Rabi model with a Stark term: which of two sectors lies lower

A doublet (σz = ±1, σ₊ = σ₋† = |↑⟩⟨↓|) couples to an untruncated oscillator a. In units of a's quantum,
H = a†a + 1.5σz + 0.1σz a†a + 0.8(a + a†)(σ₊ + σ₋).
E₁ is the lowest energy among the states that H connects to |0,↓⟩ (no quanta), and E₂ the same for |0,↑⟩. Enclose E₂ − E₁.

Bounds are rounded outwards (lower ones down, upper ones up), and pivots are rounded down. Gaps come from the printed numbers.

First sector. aσ₊ annihilates |0,↓⟩, and a†σ₊ and a†σ₋ alternately generate |0,↓⟩, |1,↑⟩, |2,↓⟩, |3,↑⟩, |4,↓⟩, …. In this chain d(n) = ⟨n|H|n⟩ and β(n) = ⟨n−1|H|n⟩², counting sites from 0.
|2j,↓⟩: d(2j) = 2j − 1.5 − 0.1(2j) = 1.8j − 1.5, β(2j) = 0.64(2j).
|2j+1,↑⟩: d(2j+1) = (2j+1) + 1.5 + 0.1(2j+1) = 2.2j + 2.6, β(2j+1) = 0.64(2j+1).
Thus d = −1.5, 2.6, 0.3, 4.8, 2.1, 7, 3.9, 9.2, … and β = 0, 0.64, 1.28, 1.92, 2.56, 3.2, 3.84, 4.48, ….

Second sector. aσ₋ annihilates |0,↑⟩, and a†σ₋ and a†σ₊ alternately generate |0,↑⟩, |1,↓⟩, |2,↑⟩, |3,↓⟩, |4,↑⟩, ….
|2j,↑⟩: d(2j) = 2j + 1.5 + 0.1(2j) = 2.2j + 1.5, β(2j) = 0.64(2j).
|2j+1,↓⟩: d(2j+1) = (2j+1) − 1.5 − 0.1(2j+1) = 1.8j − 0.6, β(2j+1) = 0.64(2j+1).
Thus d = 1.5, −0.6, 3.7, 1.2, 5.9, 3, 8.1, 4.8, … and β = 0, 0.64, 1.28, 1.92, 2.56, 3.2, 3.84, 4.48, ….

In the first sector, ψ = (50, −11, 8, −2) has Σψ² = 2689 and Σdψ² = −3750 + 314.6 + 19.2 + 19.2 = −3397, and the links subtract 2(550√0.64 + 88√1.28 + 16√1.92) ≥ 1123.4, so ⟨H⟩ ≤ (−3397 − 1123.4)/2689 ≤ −1.681. For any weight q > 0, a link can lower the energy by at most qψ(n)² + (β/q)ψ(n−1)², by a completed square. So H ≥ diag R, with R(n) = d(n) − q(n) − β(n+1)/q(n+1) and q(0) = 0. In the second sector, q(2j) = 2j and q(2j+1) = 0.5(2j+1) give
R(2j) = 2.2j + 1.5 − 2j − 1.28 = 0.2j + 0.22,
R(2j+1) = 1.8j − 0.6 − 0.5(2j+1) − 0.64 = 0.8j − 1.74.
Beyond site 4, R(n) ≥ R(5) = −0.14 ≥ x = −1.171, so there the pivots of H − x, eliminated inwards by p(n) = d(n) − x − β(n+1)/p(n+1), are at least q(n). From q(5) = 2.5, rounding down:
p(4): 7.071 − 3.2/2.5 → 5.791
p(3): 2.371 − 2.56/5.791 → 1.928
p(2): 4.871 − 1.92/1.928 → 3.875
p(1): 0.571 − 1.28/3.875 → 0.24
p(0): 2.671 − 0.64/0.24 → 0.004
All are positive, so E₂ ≥ −1.171 > −1.681 ≥ E₁.

Conversely, for E₂, ψ = (6, −20, 6, −4, 1) has Σψ² = 489 and Σdψ² = 54 − 240 + 133.2 + 19.2 + 5.9 = −27.7, and the links subtract 2(120√0.64 + 120√1.28 + 24√1.92 + 4√2.56) ≥ 542.83, so ⟨H⟩ ≤ (−27.7 − 542.83)/489 ≤ −1.166. For E₁, q(2j) = 0.64(2j) and q(2j+1) = 0.64(2j+1) give
R(2j) = 1.8j − 1.5 − 0.64(2j) − 1 = 0.52j − 2.5,
R(2j+1) = 2.2j + 2.6 − 0.64(2j+1) − 1 = 0.92j + 0.96.
Beyond site 3, R(n) ≥ R(4) = −1.46 ≥ x = −1.684, and from q(4) = 2.56:
p(3): 6.484 − 2.56/2.56 → 5.484
p(2): 1.984 − 1.92/5.484 → 1.633
p(1): 4.284 − 1.28/1.633 → 3.5
p(0): 0.184 − 0.64/3.5 → 0.001
Hence 0.51 ≤ E₂ − E₁ ≤ −1.166 + 1.684 = 0.518.

With more digits, and the two gaps' sum relative to the splitting of about 0.514:
last site kept | E₁ | E₂ | both gaps/splitting | decided | time
1 | [−1.98, −1.65] | [−1.46, −0.87] | 1.8 | yes | 6 ms
2 | [−1.711, −1.676] | [−1.193, −1.111] | 0.23 | yes | 6 ms
3 | [−1.6830, −1.6817] | [−1.179, −1.157] | 0.045 | yes | 7 ms
4 | [−1.68280, −1.68246] | [−1.1701, −1.1673] | 0.0061 | yes | 7 ms
6 | [−1.6825720, −1.6825696] | [−1.169042, −1.169006] | 7.5e-5 | yes | 7 ms
So 0.513527 ≤ E₂ − E₁ ≤ 0.513566 from the last row, against 0.9 without the coupling. The last row's upper states have ⟨a†a⟩ ≈ 0.0991 and ⟨σz⟩ ≈ −0.901, against ⟨a†a⟩ ≈ 1.07 and ⟨σz⟩ ≈ −0.709 (uncertified).

With the couplings scaled by λ:
λ | E₂ − E₁
0.25 | [0.872, 0.873]
0.5 | [0.792, 0.793]
0.75 | [0.669, 0.670]
1 | [0.513, 0.514]
1.25 | [0.340, 0.341]
1.5 | [0.179, 0.180]
2 | [0.0192, 0.0193]